The Neumann gap of a polyomino of 20 squares

· · · · A · B ·
· · · C D E F ·
· · · G · H I J
· · · K L M · ·
N O P Q R · · ·
· S · · T · · ·

With ∂ψ/∂n = 0 on the boundary of these 20 unit squares, the continuum −∇² has λ₁ = 0. Bound λ₂. Where does the comparison with a graph lose?

Bounds are rounded outwards (lower ones down, upper ones up). Widths come from the printed bounds.

Let m be the mean of ψ on a square. Over adjacent pairs, Σ(m − m′)² ≤ ∫|∇ψ|², and the variance within the squares is at most ∫|∇ψ|²/π². Adding the variances between and within them gives 1/λ₂ ≤ 1/a + 1/π², where a is the gap of the squares' graph Laplacian.

Dropping DE, FI and KQ leaves a tree. Join every pair of squares by its path. By Cauchy–Schwarz, 20/a is at most the largest total length of the paths through one link.

link | smaller side | sizes | each side's summed distances to it | total length
LM | BEFHIJM | 7, 13 | 15, 37 | 7×13 + 13×15 + 7×37 = 545
LR | NOPQRST | 7, 13 | 15, 37 | 7×13 + 13×15 + 7×37 = 545
HM | BEFHIJ | 6, 14 | 9, 50 | 6×14 + 14×9 + 6×50 = 510
QR | NOPQS | 5, 15 | 9, 51 | 5×15 + 15×9 + 5×51 = 465
KL | ACDGK | 5, 15 | 10, 44 | 5×15 + 15×10 + 5×44 = 445
PQ | NOPS | 4, 16 | 5, 66 | 4×16 + 16×5 + 4×66 = 408
GK | ACDG | 4, 16 | 6, 59 | 4×16 + 16×6 + 4×59 = 396
OP | NOS | 3, 17 | 2, 82 | 3×17 + 17×2 + 3×82 = 331
CG | ACD | 3, 17 | 3, 75 | 3×17 + 17×3 + 3×75 = 327
EH | BEF | 3, 17 | 3, 67 | 3×17 + 17×3 + 3×67 = 303
CD | AD | 2, 18 | 1, 92 | 2×18 + 18×1 + 2×92 = 238
EF | BF | 2, 18 | 1, 84 | 2×18 + 18×1 + 2×84 = 222
HI | IJ | 2, 18 | 1, 70 | 2×18 + 18×1 + 2×70 = 194
AD | A | 1, 19 | 0, 110 | 19 + 110 = 129
BF | B | 1, 19 | 0, 102 | 19 + 102 = 121
NO | N | 1, 19 | 0, 100 | 19 + 100 = 119
OS | S | 1, 19 | 0, 100 | 19 + 100 = 119
IJ | J | 1, 19 | 0, 88 | 19 + 88 = 107
RT | T | 1, 19 | 0, 64 | 19 + 64 = 83

So a ≥ 4/109 and λ₂ ≥ 0.0365. The full Laplacian has the diagonal (1, 1, 2, 3, 3, 3, 2, 3, 3, 1, 3, 3, 2, 1, 3, 2, 3, 3, 1, 1). With 0.0907 taken off it, the pivots are 0.909, 0.909, 1.91, 1.29, 2.13, 1.34, 1.07, 2.21, 1.28, 0.127, 1.49, 2.24, −2.91, 0.909, 1.81, 1.36, 1.85, 2.17, 0.021, 0.00057. Only M's is negative, so a > 0.0907 and λ₂ ≥ 0.0898. From above, try a bilinear ψ with these corner values:

  ·   ·   ·   ·  −8  −8 −11 −11   ·
  ·   ·   ·  −6  −7  −8 −10 −11   ·
  ·   ·   ·  −4  −5  −8  −9 −10 −11
  ·   ·   ·   0   0  −4  −7 −10 −11
 22  21  16   7   2  −1  −4   ·   ·
 22  21  17   9   4   3   ·   ·   ·
  ·  20  21   ·   3   3   ·   ·   ·

Summed from A to T, ∫|∇ψ|² = (4 + 4 + 30 + 34 + 16 + 12 + 124 + 82 + 34 + 6 + 184 + 112 + 108 + 6 + 124 + 448 + 174 + 82 + 52 + 4)/6 = 820/3, ∫ψ² = (2164 + 4162 + 1104 + 1780 + 2764 + 3606 + 244 + 1804 + 2932 + 3972 + 268 + 76 + 630 + 16644 + 12718 + 5626 + 1176 + 184 + 14062 + 382)/36 = 38149/18 and ∫ψ = 2. Without its mean, ψ gives λ₂ ≤ 0.129. On triangles of diameter h, Crouzeix–Raviart elements with Liu's correction, and conforming linear ones, give these lower and upper bounds:

h | edges | lower | upper | width/upper | time
1 | 138 | 0.101 | 0.130 | 22% | 7 ms
1/2 | 516 | 0.108 | 0.120 | 10% | 10 ms
1/4 | 1992 | 0.1115 | 0.1161 | 4.0% | 30 ms
1/8 | 7824 | 0.1128 | 0.1146 | 1.6% | 0.2 s (also bounding λ₃ to λ₆)

Test each step on an accurate normalized trial state, of energy 0.1137 (uncertified). Its Σ(m − m′)² is 0.09275, which is 82% of that energy. Its means carry 99.2% of the norm, and their Rayleigh quotient on the graph is 0.0935, against a ≈ 0.0907. The largest jumps in m are 0.15 at PQ, 0.13 at OP, 0.089 at GK and 0.084 at KQ.